An electron in a layer with an electric field and a Neumann wall: local-energy bounds

In effective atomic units, H = −½ d²/dz² − 2z acts in the 1D continuum region 0 < z < 2, with ψ = 0 at z = 0 and ∂ψ/∂z = 0 at z = 2. The electric force is 2, towards the right wall. Bound E, the lowest level, from both sides.

Bounds, including intermediate ones, are rounded outwards (lower ones down, upper ones up). Gaps and shortfalls come from the printed numbers.

Since −2z ≥ −4, and the lowest level without it is at least 0.3084, E ≥ −3.692.

Put z = 2x and write ψ = f(x). On 0 < x < 1,
  Hf = [−f″ − 32x f]/8.
The boundary conditions are f(0) = 0 and f′(1) = 0. If f > 0 inside, E lies between the extremes of the local energy e = Hf/f (Barta). For e to stay finite, f needs f″(0) = 0.

For f = a₀ + a₁x + a₂x² + a₃x³ that means a₀ = 0, a₂ = 0 and a₁ + 2a₂ + 3a₃ = 0, so f = 3x − x³ = x(3 − x²). Then e = (3 − 48x + 16x³)/(12 − 4x²), which is least at x = 1 and greatest at x = 0, so −3.625 ≤ E ≤ 0.25.

Degree 5 allows:
  f = x(1 + 4x² − 2x³ − x⁴) = x + 4x³ − 2x⁴ − x⁵,
  f′ = 1 + 12x² − 8x³ − 5x⁴,
  f″ = 24x − 24x² − 20x³,
  8·Hf = −24x − 8x² + 20x³ − 128x⁴ + 64x⁵ + 32x⁶,
  e = (−6 − 2x + 5x² − 32x³ + 16x⁴ + 8x⁵)/(2 + 8x² − 4x³ − 2x⁴).
Expand both polynomials in x^j(1 − x)^(5 − j):
j | numerator | denominator | ratio
0 | −6 | 2 | −3.000
1 | −32 | 10 | −3.200
2 | −63 | 28 | −2.250
3 | −89 | 40 | −2.225
4 | −71 | 24 | −2.958
5 | −11 | 4 | −2.750
The denominators are positive, so f has no other zero and e is a weighted mean of the ratios. Rows 1 and 3 prove −3.200 ≤ E ≤ −2.225. Subdivision sharpens that to −3.019 ≤ E ≤ −2.517, with e least near x = 0.04.

Degree 9 does better:
  f = x(10 + 36x² − 26x³ + 34x⁴ − 40x⁵ + 4x⁶ − x⁷ + 4x⁸) = 10x + 36x³ − 26x⁴ + 34x⁵ − 40x⁶ + 4x⁷ − x⁸ + 4x⁹,
  f′ = 10 + 108x² − 104x³ + 170x⁴ − 240x⁵ + 28x⁶ − 8x⁷ + 36x⁸,
  f″ = 216x − 312x² + 680x³ − 1200x⁴ + 168x⁵ − 56x⁶ + 288x⁷,
  8·Hf = −216x − 8x² − 680x³ + 48x⁴ + 664x⁵ − 1032x⁶ + 992x⁷ − 128x⁸ + 32x⁹ − 128x¹⁰,
  e = (−27 − x − 85x² + 6x³ + 83x⁴ − 129x⁵ + 124x⁶ − 16x⁷ + 4x⁸ − 16x⁹)/(10 + 36x² − 26x³ + 34x⁴ − 40x⁵ + 4x⁶ − x⁷ + 4x⁸).
Expand both polynomials in x^j(1 − x)^(9 − j):
j | numerator | denominator | ratio
0 | −27 | 10 | −2.7000
1 | −244 | 90 | −2.7111
2 | −1065 | 396 | −2.6894
3 | −2885 | 1066 | −2.7064
4 | −5124 | 1894 | −2.7054
5 | −6071 | 2260 | −2.6863
6 | −4741 | 1764 | −2.6876
7 | −2283 | 837 | −2.7276
8 | −567 | 210 | −2.7000
9 | −57 | 21 | −2.7143
Rows 7 and 5, rounded outwards, prove −2.7276 ≤ E ≤ −2.6862. Subdivision sharpens that to −2.7143 ≤ E ≤ −2.6981, with e least at x = 1.

The next level is Δ ≈ 3.47 higher. Polynomials fitted to flatten e about a numerical solution's energy, checked exactly, give:
degree | lower | upper | gap/Δ | seconds
5 | −2.81 | −2.60 | 0.061 | 0.009
7 | −2.720 | −2.691 | 0.0084 | 0.01
9 | −2.7079 | −2.7058 | 6.1e-4 | 0.01
11 | −2.706878 | −2.706854 | 6.9e-6 | 0.01
14 | −2.706866106 | −2.706866009 | 2.8e-8 | 0.02

At E ≈ −2.707 the eigenfunction's series begins x + 3.61x³ − 2.67x⁴ + 3.91x⁵, and f/10 begins x + 3.6x³ − 2.6x⁴ + 3.4x⁵. The printed f of degree 9 has ⟨z⟩ ≈ 1.583, against 1.584 for the eigenfunction (both uncertified). Its bounds are 0.0047 Δ apart, while its mean energy is only 1.3e-6 Δ above E (from unrounded values). The comparison bound falls short of the best upper bound by 0.28 Δ (potential's minimum).

Local-energy bounds on the same level as the outer wall moves:
outer wall's z | lower | upper
1.4 | −1.3966 | −1.3965
1.8 | −2.2930 | −2.2929
2 | −2.7069 | −2.7068
2.6 | −3.9160 | −3.9159